Boundary terms in a cluster bound for the periodic Anderson model on the two-leg ladder at n = 1

Spin-½ electrons move on an infinite one-dimensional lattice with sites A and B in each cell. Each site i also has a second orbital, labelled i′. Each cell's bonds, with the far end's cell offset in brackets, are of two types:
  α (legs): A–A(1), B–B(1), with t = 1
  β (rungs): A–B, with t = 1.5
Each site has three bonds.

  H = −Σ_bonds t T_ij + Σ_sites [U₂ d_i′ − v T_ii′],

with T_ij = Σ_σ (c†_iσ c_jσ + h.c.), n_i = n_i↑ + n_i↓ and d_i = n_i↑ n_i↓. Here U₂ = 8 and v = 1.5. There is n = 1 electron per site, and e is the ground-state energy per site.

Take the cluster A0 B0 A1, with sites numbered 1 to 3 in that order. Sites are named by position, so B1 is site B of cell 1. Which equalities between the means of equivalent operators raise its lower bound on e most, once the weights of H's own terms are optimized?

Bounds are rounded outwards (lower ones down, upper ones up). Gaps and percentages come from the printed numbers.

Averaging a ground state over the lattice's symmetries keeps its energy and gives equivalent terms equal means. All sites are equivalent. So if a cluster operator h has the same total coefficient, for each type of term, as one cell of H − μ Σ (n_i + n_i′), then 2e − 2μ = ⟨h⟩, which is at least the lowest level λ of h over all sectors of particle number and Sᶻ. Each bound has its own best μ, and a cluster's means refer to a mixture of the lowest states of h with the right density. The cluster has the bonds α 13, β 12. Equal weights give
  h = −(T_11′ + T_22′ + T_33′) − 2 T_13 − 1.5 T_12 + (16/3)(d_1′ + d_2′ + d_3′) − μ[(2/3)(n_1 + n_1′ + n_2 + n_2′ + n_3 + n_3′)],
and e ≥ −3.3311 at μ ≈ −1.14. The largest sector has 400 states. Some of the means that should agree are (uncertified)
  T_11′ 0.608, T_22′ 0.842, T_33′ 0.720;
  n_1 0.906, n_2 0.648, n_3 0.761;
  n_1′ 0.103, n_2′ 0.351, n_3′ 0.230.
The optimized weights, at μ = −1.35, round to
  h = −0.91 T_11′ − 0.81 T_22′ − 1.28 T_33′ − 2 T_13 − 1.5 T_12 + 7.22 d_1′ + 1.8 d_2′ + 6.98 d_3′ + 1.24 n_1 + 0.52 n_2 + 0.94 n_3 − 0.16 n_1′ + 1.24 n_2′ + 1.62 n_3′.
With 0, 1, 2, … electrons the lowest levels are about 0.00, −1.91, −3.800, −3.804, −3.804, −3.71, −2.19, 0.004, 3.10, 6.56, 10.75, 17.98, 26.80. The proved minimum gives e ≥ [−3.8045 − 1.35 × 2]/2 ≥ −3.2523. A separate certificate, not shown, has less rounded coefficients, and its own minimum over all particle numbers gives −3.2518.

Upper bounds come from trial states. Uncorrelated sites, filled at random so as to minimize just the on-site terms, have energy −1.5. A Hartree–Fock state in a doubled cell (local spins up to 0.09 per orbital, hardly any net spin) gives e ≤ −2.5140. Matrix-product states of bond dimension 16, 40 and 100 give e ≤ −2.4884, −2.5346 and −2.5546. A gap is the distance from a lower bound to −2.5546, relative to the energy −1.5 + 2.5546 = 1.0546 gained over the uncorrelated sites.

If operators F and G are equivalent in the lattice, a multiple of F − G may be added to h, and the best one forces ⟨F⟩ = ⟨G⟩. We write X_ij = Σ_σ (c†_iσ c_jσ + h.c.) n_i,−σ, Y_ij = Σ_σ (c†_iσ c_jσ + h.c.)(n_i,−σ − n_j,−σ)² and R_kij = c†_k↑ c†_k↓ (c_i↓ c_j↑ + c_j↓ c_i↑) + h.c. For the five types of operator whose means disagree most, among simple ones on up to three orbitals, imposing just the most violated relation gives
  T_1′2 − T_12′, with mean 0.220: e ≥ −3.2427;
  n_1 T_1′2 − n_2 T_12′, with mean 0.182: e ≥ −3.2446;
  T_1′3 − T_13′, with mean 0.149: e ≥ −3.2438;
  Y_11′ − Y_22′, with mean 0.136: e ≥ −3.2442;
  X_11′ − X_22′, with mean 0.128: e ≥ −3.2442.
Each step below makes such trials and keeps the best, reoptimizing all coefficients. An arrow is a translation, and ~ another symmetry.
step | F | G | their sites | ⟨F⟩, ⟨G⟩ before | both after | lower bound | its rise as a share of the starting gap
1 | T_1′2 | T_12′ | A0 B0 ~ A0 B0 | 0.493, 0.273 | 0.291 | −3.2427 | 1.3%
2 | T_1′3 | T_13′ | A0 A1 ~ A0 A1 | 0.749, 0.442 | 0.579 | −3.1775 | 9.4%
3 | d_1 | d_2 | A0 ~ B0 | 0.174, 0.103 | 0.173 | −3.1768 | 0.1%
4 | R_11′3 | R_313′ | A0 A1 ~ A1 A0 | 0.267, 0.249 | 0.258 | −3.1763 | 0.1%
5 | R_11′2 | R_212′ | A0 B0 ~ B0 A0 | 0.202, 0.184 | 0.195 | −3.1759 | 0.1%
6 | Y_11′ | Y_22′ | A0 ~ B0 | 0.333, 0.314 | 0.332 | −3.1757 | 0.03%

Optimizing the weights of H's terms imposes 8 relations and gives −3.2518. Whole families (on any orbitals, primed or not), with S_i the spin at i, P_ij = c†_i↑ c†_i↓ c_j↓ c_j↑ + h.c. and S_ij = ½ c†_i σ c_j + h.c. (σ being the Pauli matrices), add to that:
family | more relations | lower bound | share of that gap closed
+ T_ij | 3 | −3.1775 | 11%
+ n_k T_ij | 18 | −3.1975 | 7.8%
+ S_k·S_ij | 18 | −3.2115 | 5.8%
+ R_kij | 18 | −3.2219 | 4.3%
+ d_k T_ij | 18 | −3.2234 | 4.1%
+ Y_ij | 5 | −3.2244 | 3.9%
+ X_ij | 16 | −3.2252 | 3.8%
+ S_i·S_j | 5 | −3.2310 | 3.0%
+ n_k S_i·S_j | 18 | −3.2380 | 2.0%
+ n_i d_j | 16 | −3.2426 | 1.3%
+ n_i n_j | 5 | −3.2437 | 1.2%
+ d_i | 2 | −3.2448 | 1.0%
+ n_k n_i n_j | 6 | −3.2459 | 0.8%
+ P_ij | 5 | −3.2504 | 0.2%
+ the families on up to two orbitals together | 62 | −3.1752 | 11%
The first eight families' largest mismatches at the optimized weights are T_1′2 0.493 against T_12′ 0.273; n_1 T_1′2 0.203 against n_2 T_12′ 0.021; S_1·S_22′ −0.058 against S_2·S_11′ −0.112; R_211′ 0.141 against R_122′ 0.075; d_1 T_22′ 0.087 against d_2 T_11′ 0.031; Y_11′ 0.329 against Y_22′ 0.193; X_11′ 0.304 against X_22′ 0.176; S_2·S_2′ −0.022 against S_1·S_1′ −0.055.
The families d_i d_j and d_k S_i·S_j, with 23 relations in all, gain next to nothing alone and have no row. The last row took 2 s from a warm start, and the six chosen relations reach 99.3% of its gain over their starting point.

The gap 0.6206 of the best bound splits among the terms of H by the difference of their uncertified means:
term | coefficient per site | mean in the bound | in the best trial state | part of the gap
d_i′ | 8 | 0.0015 | 0.0022 | 0.006
T_ii′ | −1.5 | 0.7261 | 0.8090 | −0.124
T_ij on α bonds | −1 | 1.3417 | 0.6414 | 0.700
T_ij on β bonds | −0.75 | 1.0080 | 0.9566 | 0.039

Result: −3.1752 ≤ e ≤ −2.5546, a gap of 59%. The lower bound comes from adding the families on up to two orbitals together, by a separate certificate that is not shown. The best mean-field energy found, −2.5140, is too high by 0.0406 to 0.6612.